Certifying the spin gap of a C₁₂H₁₀ hydrocarbon with one pentagon and one hexagon in the Hubbard model

The molecule is C₁₂H₁₀, with the SMILES C=C1C=CC=C1c1ccccc1. Its 12 carbons, numbered in that order, have one π orbital each, and the 13 bonds are 1–2–…–12, 2–6 and 7–12. The Hamiltonian is H = −t Σ hᵢⱼ + U Σ nᵢ↑nᵢ↓, where hᵢⱼ = Σσ (c†ᵢσ cⱼσ + h.c.) hops along a bond. Here t = 1 and U = 4, so energies are in units of t.

For 12 π electrons in this finite lattice model, E(S) is the lowest energy with total spin S. Which spin lies lowest, and by how much?

Bounds are rounded outwards (lower ones down, upper ones up). Gaps and ratios come from the rounded numbers.

The Hückel levels are −2.3429, −1.9275, −1.2033, −1 (twice), −0.4707, 0.2327, 1 (twice), 1.6449, 1.8136 and 2.2533, so 12 free electrons close a shell below a gap of 0.7034. Atom by atom, the frontier orbitals are (0.07, 0.03, −0.51, −0.28, 0.38, 0.46, −0.20, −0.28, 0.07, 0.31, 0.07, −0.28) at −0.4707 and (0.71, −0.17, −0.36, 0.25, 0.30, −0.32, −0.06, 0.17, 0.02, −0.17, 0.02, 0.17) at 0.2327. The odd ring on atoms 2, 3, 4, 5 and 6 puts the graph outside Lieb's theorem. The table has the first four of the seven possible spins.

S | multiplets | free electrons | E(S) ≤ (Lanczos vector)
0 | 226,512 | −15.89 | −7.293
1 | 382,239 | −15.19 | −7.026
2 | 196,625 | −13.19 | −6.180
3 | 44,044 | −11.19 | −5.028

The trial states suggest Δ = E(1) − E(0) ≈ 0.267, but a positive lower bound on Δ needs a lower bound on E(1) above −7.293. We minimize ⟨H⟩ over moments for which ⟨A†B⟩ is a positive semidefinite matrix, and verify the dual solution in interval arithmetic. The sector enters as ⟨A†Z⟩ = 0 for Z = Σnᵢ − 12 and the total Sᶻ − S and S⁺, which annihilate a multiplet's top state. Moments are averaged over the symmetry (8↔12, 9↔11). Rung 0 draws A and B from 1, cᵢσ, nᵢ, nᵢ↑nᵢ↓, cᵢ↑cᵢ↓ and the spins Sᵢ, and each later rung adds a family, all together with adjoints, spin-rotated images and i ↔ j.

rung | added | moments | seconds | E(0) ≥ | E(1) ≥ | Δ ≥ | Δ ≤
0 | – | 354 and 648 | 0.8 | −15.727 | −15.114 | −7.821 | 8.701
1 | nᵢ↓cᵢ↑ on the 12 atoms | 496 and 932 | 1.2 | −8.528 | −8.142 | −0.849 | 1.502
2 | Sᶻᵢcⱼ↑ + S⁻ᵢcⱼ↓ on the 13 bonds | 1029 and 2036 | 7.1 | −7.837 | −7.555 | −0.262 | 0.811
3 | c†ⱼ↓cᵢ↑cᵢ↓ on the 13 bonds | 1854 and 3736 | 34 | −7.824 | −7.534 | −0.241 | 0.798

No rung proves Δ > 0: the last leaves 0.508 between the bounds on E(1), which is 1.9 times the expected gap. The differences of each rung's two lower bounds, 0.386, 0.282 and 0.290 from rung 1 on, are only estimates. At rung 2, a rotation-invariant mixture with only ⟨S²⟩ ≥ 2 has 1029 moments and gives E(1) ≥ −7.852, a loss of 0.297. Keeping Sᶻ = 1 but dropping the condition on S⁺ gives −7.567, a loss of 0.012.

Some uncertified moments at rung 3, beside the symmetry-averaged trial states', are:

moment | S = 0, optimum | S = 0, trial | S = 1, optimum | S = 1, trial
⟨Sᶻ₁⟩ | 0.000 | 0.000 | 0.297 | 0.344
⟨Sᶻ₂⟩ | 0.000 | 0.000 | −0.038 | −0.148
⟨Sᶻ₃⟩ | 0.000 | 0.000 | 0.192 | 0.316
⟨Sᶻ₄⟩ | 0.000 | 0.000 | 0.045 | 0.007
⟨Sᶻ₅⟩ | 0.000 | 0.000 | 0.105 | 0.093
⟨Sᶻ₆⟩ | 0.000 | 0.000 | 0.142 | 0.260
⟨Sᶻ₇⟩ | 0.000 | 0.000 | 0.007 | −0.074
⟨Sᶻ₈⟩ | 0.000 | 0.000 | 0.082 | 0.110
⟨h₁₂⟩ | 1.140 | 1.302 | 0.920 | 0.992
⟨h₂₃⟩ | 0.790 | 0.599 | 0.893 | 0.876
⟨h₂₆⟩ | 0.700 | 0.551 | 0.810 | 0.779
⟨h₃₄⟩ | 1.107 | 1.272 | 0.880 | 0.656
⟨h₄₅⟩ | 0.902 | 0.659 | 1.067 | 1.265
⟨h₅₆⟩ | 1.034 | 1.216 | 0.788 | 0.543
⟨h₆₇⟩ | 0.801 | 0.658 | 0.835 | 0.820
⟨h₇₈⟩ | 0.957 | 0.994 | 0.913 | 0.926
electrons per orbital at −1.2033 | 1.773 | 1.766 | 1.743 | 1.720
electrons per orbital at −1.0000 | 1.689 | 1.685 | 1.662 | 1.711
electrons per orbital at −0.4707 | 1.461 | 1.622 | 1.198 | 1.060
electrons per orbital at 0.2327 | 0.625 | 0.477 | 0.892 | 0.984

For other values of U the first rungs give these lower bounds on Δ.

U | E(0) ≤ | E(1) ≤ | difference | rung 1 | rung 2
1 | −13.069 | −12.527 | 0.542 | 0.356 | 0.452
2 | −10.697 | −10.276 | 0.421 | −0.133 | 0.168
8 | −4.117 | −3.978 | 0.139 | −1.036 | −0.400
16 | −2.137 | −2.067 | 0.070 | −0.680 | −0.249